Lowest level of a quantum-well structure with 350 meV barriers

In this cross-section the outer rectangles reach to infinity. The inner columns are 4, 3 and 4 nm wide, and the inner rows, from the top, 8, 4 and 5 nm high.

  1    2    3    4    5
  6   [7]  [8]   9   10
 11  [12] [13] [14]  15
[16] [17] [18] [19]  20
 21   22  [23]  24   25

Brackets mark the well material, with V = 0 and effective mass m = 0.067. Elsewhere V = 350 meV and m = 0.1. Bound the lowest level E of −∇·c∇ + V in the plane, where c = (38.1/m) meV·nm², and its binding energy below the continuum of the quantum wells. Then bound the probabilities of some well-occupied rectangles.

Bounds, including those on the binding energy and probabilities, are rounded outwards (lower ones down, upper ones up). Gaps, binding energies and the probabilities' ranges come from the printed bounds.

In meV and nm, c = 568.7 in the well and 381.0 outside. Motion along any one column or row costs at least that line's one-dimensional lowest level ε.

line | well widths | ε ≥
column 1, 6, 11, 16, 21 | 5 nm | 84.8
column 2, 7, 12, 17, 22 | 17 nm | 13.8
column 3, 8, 13, 18, 23 | unbounded | 0
column 4, 9, 14, 19, 24 | 9 nm | 38.2
column 5, 10, 15, 20, 25 | no well | 350
row 1, 2, 3, 4, 5 | no well | 350
row 6, 7, 8, 9, 10 | 7 nm | 54.7
row 11, 12, 13, 14, 15 | 11 nm | 28.1
row 16, 17, 18, 19, 20 | unbounded | 0
row 21, 22, 23, 24, 25 | 3 nm | 147.6

The outermost lines put the continuum's edge between 84.889 and 84.890. With ε as the potential along the other axis, and the smaller c throughout, the adiabatic bound is E ≥ 30.5 by columns and 31.5 by rows. Hard walls around an 11×9 nm rectangle give E ≤ 568.7×202π²/9801 ≤ 115.7, too high to show binding.

Hersch's method gives each shared border its own number p, and adds p∫ψ² over that border to the energy on one side and −p∫ψ² on the other, which changes nothing in total. Each rectangle then separates into intervals with these Robin coefficients at their ends (c∂ψ/∂n + pψ = 0), and E is at least the lowest rectangle's level. The table gives each interval's two coefficients and its ground state, with rounded constants and coordinates measured within the rectangle, and adds up the exact levels, each rounded down.

rectangle | x ends: ground state | y ends: ground state | level ≥
1 | (open, −205): exp(0.538x) | (−270, open): exp(−0.709y) | 350 − 110.4 − 191.4 = 48.2
2 | (205, 15): sin(0.299x + 0.51) | (−355, open): exp(−0.932y) | 350 + 34.0 − 330.8 = 53.2
3 | (−15, 335): sin(0.358(3−x) + 0.39) | (−365, open): exp(−0.958y) | 350 + 48.8 − 349.7 = 49.1
4 | (−335, 335): exp(−0.879x) | (−50, open): exp(−0.131y) | 350 − 294.6 − 6.6 = 48.8
5 | (−335, open): exp(−0.879x) | (−30, open): exp(−0.0787y) | 350 − 294.6 − 2.4 = 53.0
6 | (open, −345): exp(0.906x) | (20, 270): sin(0.195(8−y) + 0.27) | 350 − 312.5 + 14.5 = 52.0
7 | (345, 5): sin(0.289x + 0.44) | (−60, 355): sinh(0.0207(8−y) + 0.033) | 47.5 − 0.3 = 47.2
8 | (−5, 265): cos(0.316x + 0.028) | (−85, 365): sinh(0.124(8−y) + 0.20) | 56.7 − 8.8 = 47.9
9 | (−265, 165): cosh(0.697(4−x) + 0.73) | (−210, 50): cosh(0.551(8−y) + 0.24) | 350 − 185.0 − 115.8 = 49.2
10 | (−165, open): exp(−0.433x) | (−295, 30): cosh(0.774(8−y) + 0.10) | 350 − 71.5 − 228.5 = 50.0
11 | (open, −280): exp(0.735x) | (−180, −20): cosh(0.495(4−y) − 0.11) | 350 − 205.8 − 93.5 = 50.7
12 | (280, −10): sin(0.256x + 0.48) | (−10, 60): cos(0.134y + 0.13) | 37.1 + 10.2 = 47.3
13 | (10, 80): cos(0.218x − 0.081) | (10, 85): cos(0.190y − 0.092) | 27.0 + 20.4 = 47.4
14 | (−80, 355): sin(0.141(4−x) + 0.22) | (5, 210): cos(0.252y − 0.035) | 11.3 + 36.0 = 47.3
15 | (−355, open): exp(−0.932x) | (0, 295): cos(0.300y) | 350 − 330.8 + 34.3 = 53.5
16 | (open, −115): exp(0.202x) | (335, 180): sin(0.353y + 0.54) | −23.3 + 70.6 = 47.3
17 | (115, −25): cos(0.159x − 0.91) | (290, 10): sin(0.241y + 0.44) | 14.3 + 32.9 = 47.2
18 | (25, 60): cos(0.217x − 0.20) | (185, −10): sin(0.190y + 0.53) | 26.8 + 20.5 = 47.3
19 | (−60, 350): sin(0.191(4−x) + 0.30) | (265, −5): sin(0.218y + 0.44) | 20.8 + 27.1 = 47.9
20 | (−350, open): exp(−0.919x) | (285, 0): cos(0.250(5−y)) | 350 − 321.6 + 23.7 = 52.1
21 | (open, −30): exp(0.0787x) | (open, −335): exp(0.879y) | 350 − 2.4 − 294.6 = 53.0
22 | (30, −170): cosh(0.462x + 0.17) | (open, −290): exp(0.761y) | 350 − 81.4 − 220.8 = 47.8
23 | (170, 210): cos(0.435x − 0.60) | (open, −185): exp(0.325y) | 107.6 − 60.2 = 47.4
24 | (−210, 180): cosh(0.552(4−x) + 1.3) | (open, −265): exp(0.696y) | 350 − 116.2 − 184.4 = 49.4
25 | (−180, open): exp(−0.472x) | (open, −285): exp(0.748y) | 350 − 85.1 − 213.2 = 51.7

Hence E ≥ 47.2, set by rectangles 7 and 17. Subdividing tightens this. Each row below uses the optimal p on its grid for the lower bound, and Rayleigh–Ritz with piecewise biquadratic functions for the upper one. Those end in exponential tails.

parts per inner side | per open side | numbers p | lower | upper | gap/binding | time
1 | 1 | 40 | 47.58 | 52.94 | 15% | 10 ms
2 | 2 | 180 | 48.48 | 49.28 | 2.2% | 30 ms
4 | 4 | 760 | 48.83 | 49.03 | 0.56% | 90 ms
8 | 8 | 3120 | 48.951 | 49.002 | 0.14% | 0.5 s
16 | 17 | 13284 | 48.986 | 49.000 | 0.039% | 3.8 s

It binds by 35.889 to 35.904 meV (the table divides by the first), where the adiabatic bound allows 53.4 and the certificate 37.7.

Add a potential ±v where the ground state has probability P. As a trial state it gives E(±v) ≤ E ± vP, so with E ≤ 49.000, Hersch's lower bounds on E(+v) and E(−v) confine P.

place | v | E(+v) ≥ | E(−v) ≥ | proved range of P | best trial state
13 | 5 | 49.703 | 48.178 | 14.0% to 16.5% | 15.3%
18 | 5 | 49.691 | 48.180 | 13.8% to 16.4% | 15.1%
17 | 5 | 49.670 | 48.193 | 13.4% to 16.2% | 14.8%
12 | 5 | 49.669 | 48.207 | 13.3% to 15.9% | 14.6%
the barrier | 5 | 49.130 | 48.769 | 2.6% to 4.7% | 3.6%